Order of two Bloch levels at H in a body-centred cubic lattice with space group I432

A particle in the infinite continuum has H = −∇² + V, with

V = C₁ − 0.8 C₂
C₁ = cos(x + y) + cos(x − y) + cyclic
C₂ = sin 3x sin 2y sin z − sin 3x sin y sin 2z + cyclic

Lengths are in units of a/2π and energies of (2πħ/a)²/2m, for a cube of side a. Reciprocal vectors G = (h, j, l) have integer entries with h + j + l even, and |G|² = h² + j² + l².

At Bloch vector k = (1, 0, 0), sector A is even under (x, y, z) → (−x, −y, z), and odd under (−z, y, x). Sector B is even under (−x, −z, −y) and (y, −z, −x). Bound their lowest levels, E_A and E_B, and Δ = E_B − E_A. “+ cyclic” adds the two images, under x → y → z → x, of all the terms before it in its sum.

Bounds are rounded outwards (lower ones down, upper ones up), and each term in a sum's upper bound is rounded up. Percentages and bounds on Δ come from the printed numbers.

Term by term V ≥ −(1×6 + 0.8×6) = −10.8, and subdividing the cell proves V ≥ v = −3.66.

Sector A has symmetrized waves of kinetic energy 1, 3, 5, …, of which 13 are needed.

function | kinetic energy t | mean square
f₁ = cos x − cos z | 1 | 1
f₂ = cos 2x cos y − cos y cos 2z | 5 | 1/2
f₃ = cos 2x cos z − cos x cos 2z | 5 | 1/2
f₄ = sin 2x sin 2y sin z + sin x sin 2y sin 2z | 9 | 1/4
f₅ = sin 2x sin y sin 2z | 9 | 1/8
f₆ = sin 3x sin y sin z + sin x sin y sin 3z | 11 | 1/4
f₇ = sin x sin 3y sin z | 11 | 1/8
f₈ = sin 3x sin 2y sin 2z + sin 2x sin 2y sin 3z | 17 | 1/4
f₉ = sin 2x sin 3y sin 2z | 17 | 1/8
f₁₀ = sin 3x sin 3y sin z + sin x sin 3y sin 3z | 19 | 1/4
f₁₁ = sin 3x sin y sin 3z | 19 | 1/8
f₁₂ = sin 4x sin 2y sin z + sin x sin 2y sin 4z | 21 | 1/4
f₁₃ = sin 4x sin y sin 2z + sin 2x sin y sin 4z | 21 | 1/4

C₁f₁ = −f₁ + f₂ + f₃
C₂f₁ = (1/2) f₄ − f₅ + (1/2) f₆ − f₇ − (1/2) f₈ + f₉ − (1/2) f₁₀ + f₁₁ + (1/2) f₁₂ − (1/2) f₁₃
Vf₁ = −f₁ + f₂ + f₃ − 0.4 f₄ + 0.8 f₅ − 0.4 f₆ + 0.8 f₇ + 0.4 f₈ − 0.8 f₉ + 0.4 f₁₀ − 0.8 f₁₁ − 0.4 f₁₂ + 0.4 f₁₃

So f₁ has energy θ = 1 − 1 = 0, and squared couplings (after normalization) w₂ = 1²/2 = 0.5, w₃ = 1²/2 = 0.5, w₄ = 0.4²/4 = 0.04, w₅ = 0.8²/8 = 0.08, w₆ = 0.4²/4 = 0.04, w₇ = 0.8²/8 = 0.08, w₈ = 0.4²/4 = 0.04, w₉ = 0.8²/8 = 0.08, w₁₀ = 0.4²/4 = 0.04, w₁₁ = 0.8²/8 = 0.08, w₁₂ = 0.4²/4 = 0.04 and w₁₃ = 0.4²/4 = 0.04. W = V − v is nonnegative with mean 2.66 in f₁, so Cauchy–Schwarz gives W ≥ |Wf₁⟩⟨Wf₁|/⟨f₁, Wf₁⟩ (Aronszajn). This rank-one term lifts the lowest level of −∇² + v from −2.66 to at least E, for any E between that and the next level, −0.66, at which Σ w/(t + v − E) ≤ 2.66²/(E + 2.66) − 2.66. At E = −0.67 the left side is 1/2.01 + 0.12/6.01 + 0.12/8.01 + 0.12/14.01 + 0.12/16.01 + 0.08/18.01 ≤ 0.498 + 0.020 + 0.015 + 0.009 + 0.008 + 0.005 = 0.555 and the right is at least 0.895, so E_A ≥ −0.67. V averages 0 in f₂, so f₁ + u f₂ has energy (u + 2.5 u²)/(1 + 0.5 u²), and u = −0.2 gives E_A ≤ −0.09.

Sector B starts at t = 1, 3, 5, …, of which four are needed.

function | t | mean square
g₁ = cos x + cos y + cos z | 1 | 3/2
g₂ = cos x cos y cos z | 3 | 1/8
g₃ = cos 2x cos y + cos 2x cos z + cyclic | 5 | 3/2
g₄ = sin 4x sin 2y sin z − sin 4x sin y sin 2z + cyclic | 21 | 3/4

C₁g₁ = 2 g₁ + 6 g₂ + g₃
C₂g₁ = (1/2) g₄
Vg₁ = 2 g₁ + 6 g₂ + g₃ − 0.4 g₄

Here θ = 1 + 2 = 3, and w₂ = 6²/12 = 3, w₃ = 1² = 1 and w₄ = 0.4²/2 = 0.08. Now W has mean 5.66, and E = −0.91 lies between −2.66 and −0.66. The sum is 3/0.25 + 1/2.25 + 0.08/18.25 ≤ 12.000 + 0.445 + 0.005 = 12.450, against 5.66²/1.75 − 5.66 ≥ 12.646, so E_B ≥ −0.91. V averages 0 in g₂, so g₁ + u g₂ has energy (3 + u + 0.25 u²)/(1 + (1/12) u²), and u = −3.5 gives E_B ≤ 1.27.

So far −0.82 ≤ Δ ≤ 1.94, which leaves the order open. Now let P project on a sector's n functions of least kinetic energy, listed above or not. Ritz's upper bound ignores the rest. Schur's lower bound keeps the couplings to them, but lowers V to −3.66 among them. Aronszajn's lowers W = V + 3.66 ≥ 0 to WP(PWP)⁻¹PW, and also bounds the second level, which Temple's inequality needs.

sector | n | Ritz (upper) | Schur | Aronszajn | Temple | (upper − best lower)/splitting | time
A | 1 | 0.00 | −0.67 | −0.67 | no bound | 49% | 4 ms
A | 5 | −0.170 | −0.239 | −0.235 | −0.405 | 4.7% | 5 ms
A | 12 | −0.199 | −0.224 | −0.224 | −0.327 | 1.8% | 5 ms
A | 30 | −0.21983 | −0.22011 | −0.22011 | −0.22260 | 0.020% | 8 ms
A | 74 | −0.220067 | −0.220085 | −0.220085 | −0.220339 | 0.0013% | 24 ms
B | 1 | 3.00 | −1.41 | −0.91 | no bound | 284% | 4 ms
B | 3 | 1.205 | 1.121 | 1.126 | 0.981 | 5.7% | 4 ms
B | 7 | 1.1674 | 1.1577 | 1.1578 | 1.0930 | 0.70% | 4 ms
B | 16 | 1.1609 | 1.1588 | 1.1588 | 1.1399 | 0.15% | 6 ms
B | 37 | 1.1590595 | 1.1590579 | 1.1590579 | 1.1590209 | 0.00012% | 9 ms

Hence 1.3791249 ≤ Δ ≤ 1.3791445, and A is lower. Among all the levels at this k (uncertified), E_A is shared by bands 1 and 2 and E_B is band 6.

First-order perturbation theory gives Δ = 3. Second order gives 0 − 1/4 − 0.12/8 − 0.12/10 − 0.12/16 − 0.12/18 − 0.08/20 ≈ −0.295 for A, which is provably too low, by about 5.4% of |Δ|. For B it gives 3 − 3/2 − 1/4 − 0.08/20 ≈ 1.246, which is provably too high, by about 6.3% of |Δ|.

Against E_B ≈ 1.15906, at n = 7 the Ritz value, 1.16735, is 0.00829 too high and the Schur bound, 1.15772, is 0.00134 too low. The omitted part of the state has mean kinetic energy 22 and mean potential −1.0 (uncertified), where the bound assumes −3.66. Giving every omitted function the least of their kinetic energies, 17, makes the Schur bound 1.15348, which multiplies its error by 4.2. Using the floor −10.8 instead makes the Schur bound 1.15051, which multiplies its error by 6.4.